The 2pπ level of He⁺ beside an antiproton at R = 2 bohr

An electron in ℝ³ has H = −½Δ − 2/r_A + 1/r_B in atomic units, with A and B fixed 2 apart. In ξ = (r_A+r_B)/2 and η = (r_B−r_A)/2, 2pπ has axial angular momentum m = 1, no node in ξ and no node in η. We enclose the 2pπ eigenvalue E.

Bounds are rounded outwards (lower ones down, upper ones up). Gaps and percentages come from the printed numbers, unless stated otherwise.

At R = 0 the level is the 2p state of charge 1, at −1/8. At large R, 2pπ becomes A's n = 2 parabolic state with n₁ = 0, n₂ = 0, at −1/2.

With E = −(1/2)p², 2r_Ar_B(H−E) splits into
X = −∂(ξ²−1)∂ + 1/(ξ²−1) + p²(ξ²−1) − 2ξ on ξ > 1 and Y = −∂(1−η²)∂ + 1/(1−η²) + p²(1−η²) − 6η on |η| < 1.
Let α be X's lowest eigenvalue, and β Y's lowest. Both grow with p, and they cancel at the p of 2pπ. So any p and λ with α ≥ λ ≥ −β prove E ≥ −(1/2)p², and the reverse inequalities prove the reverse.

For a lower bound take p = 0.613 and λ = −0.73, and put ν = 2/2p = 1000/613 and x = 1.226(ξ−1). Expand in Laguerre functions, f = √x e^(−x/2) Σ cₖLₖ⁽¹⁾(x), whose squared norms go as the binomials C(k+1,1). X is the diagonal 2.452(k+1) − ν(ν−1) − 2, plus D†D with D = x d/dx + x/2 − 387/613, minus 0.613/(x+2.452). D†D is a sum of squares that link neighbouring k. The last term is −1/4 plus more squares, since f²x/(x+2.452) is the minimum of (f−d)² + xd²/2.452 over a second series d with coefficients dₖ. Dropping the squares that reach k ≥ 2 can only lower X + 0.73. It leaves a diagonal tail ≥ 4.80 and this form, exact in the proof and rounded here:
−0.09789c₀² + 4.708c₁² + (0.1313c₀ + 2c₁)² + 0.25(c₀ − d₀)² + 0.5(c₁ − d₁)² + 0.2039(d₀ − d₁)².
Gaussian elimination, here and below on the exact form, gives the pivots 0.454 (d₀), 0.0317 (c₀), 0.214 (d₁), 6.16 (c₁). Each negative one counts an eigenvalue under λ, and with no negative pivot, α ≥ −0.73.

On series Σ (2l+1)uₗPₗ⁽¹⁾(η) of associated Legendre functions, Y − 0.73 has the form Σ C(l+1,2)[(2l+1)(l²+l−6.73)uₗ² + 6(l+2)(uₗ−uₗ₊₁)² + 0.375769(l+2)(l+3)(uₗ−uₗ₊₂)²/(2l+3)]. Dropping the squares that reach l ≥ 5 leaves a tail ≥ 23.27 and this symmetric 4×4 band matrix:
l | diagonal | to l+1 | to l+2 | pivot
1 | 4.712 | −18 | −0.9018 | 4.71
2 | 82.27 | −72 | −3.221 | 13.5
3 | 474.2 | −180 | – | 52.7
4 | 1378 | – | – | 633
With no negative pivot, β ≥ 0.73 and E ≥ −(1/2)(0.613)² ≥ −0.1879.

For an upper bound keep every square, but set the coefficients with k ≥ 2 or l ≥ 5 to zero, which can only raise α and β. At p = 0.608, λ = −0.75 and ν = 125/76, X + 0.75 gives
−0.1284c₀² + 4.607c₁² + (0.1447c₀ + 2c₁)² + 2(−0.8553c₁)² + 0.25(c₀ − d₀)² + 0.5(c₁ − d₁)² + 0.2056(d₀ − d₁)² + 0.6168d₁²,
which is about −0.048 at (d₀, c₀, d₁, c₁) = (4, 7, 1, 0), so α < −0.75. Y − 0.75 gives Σ C(l+1,2)[(2l+1)(l²+l−6.75)uₗ² + 6(l+2)(uₗ−uₗ₊₁)² + 0.369664(l+2)(l+3)(uₗ−uₗ₊₂)²/(2l+3)], which is about −917 at (u₁, u₂, u₃, u₄) = (200, 51, 8, 1). So β < 0.75 and E < −0.1848.

Keeping N Laguerre and L Legendre terms, and tuning p, gives these bounds on E. The spreads are the distances between the two bounds on α, and on β, at the true p.
N | L | α spread | β spread | lower | upper | gap/(−E) | time
0 | 0 | – | – | −1.14 | none | – | 6 ms
2 | 2 | 0.009 | 2 | −0.367 | −0.175 | 103% | 8 ms
2 | 4 | 0.009 | 0.006 | −0.18672 | −0.18582 | 0.48% | 7 ms
3 | 6 | 0.001 | 1×10⁻⁶ | −0.185989 | −0.185912 | 0.041% | 5 ms
4 | 6 | 0.0002 | 1×10⁻⁶ | −0.185940 | −0.185925 | 0.0081% | 7 ms
5 | 6 | 6×10⁻⁵ | 1×10⁻⁶ | −0.1859314 | −0.1859278 | 0.0019% | 7 ms
6 | 6 | 2×10⁻⁵ | 1×10⁻⁶ | −0.1859296 | −0.1859284 | 0.00065% | 6 ms
8 | 6 | 2×10⁻⁶ | 1×10⁻⁶ | −0.18592889 | −0.18592871 | 9.7×10⁻⁵% | 7 ms
10 | 8 | 2×10⁻⁷ | 5×10⁻¹¹ | −0.185928749 | −0.185928736 | 7.0×10⁻⁶% | 7 ms
The first row, with no squares, solves 4p + 1/p − 1/p² = 6.25. With long cuts but one whole group of squares omitted, the bound is −0.682 without 6(1−η) (267% too low), −0.204 without p²(1−η²) (9.7% too low), −0.1921 without the differences of the dₖ (3.3% too low) and −0.18678 without D†D (0.46% too low).

Uncertified, the eigenfunctions of X and Y for 2pπ have ⟨ξ⟩ = 2.717, ⟨ξ²⟩ = 8.827, ⟨η⟩ = 0.446 and ⟨η²⟩ = 0.316. So ⟨1/r_A⟩ = (2.717 + 0.446)/(8.827 − 0.316) = 0.372, ⟨1/r_B⟩ = (2.717 − 0.446)/(8.827 − 0.316) = 0.267. Their unrounded values give ⟨−½Δ⟩ = 0.290 and, by the virial theorem, dE/dR = −0.052.

Changing the number of ξ nodes from 0, cuts that reach a gap of 0.01% before rounding give:
level | ξ, η nodes | p | N | L | E
2pπ | 0, 0 | 0.61 | 5 | 5 | [−0.18594, −0.18592]
3pπ | 1, 0 | 0.38 | 7 | 5 | [−0.071673, −0.071668]
4pπ | 2, 0 | 0.27 | 10 | 5 | [−0.037698, −0.037696]
5pπ | 3, 0 | 0.22 | 21 | 5 | [−0.023202, −0.023201]
6pπ | 4, 0 | 0.18 | 39 | 5 | [−0.015706, −0.015704]
Written as −1/(2(n−δ)²), their midpoints have the quantum defects δ ≈ 0.360, 0.359, 0.358, 0.358 and 0.358.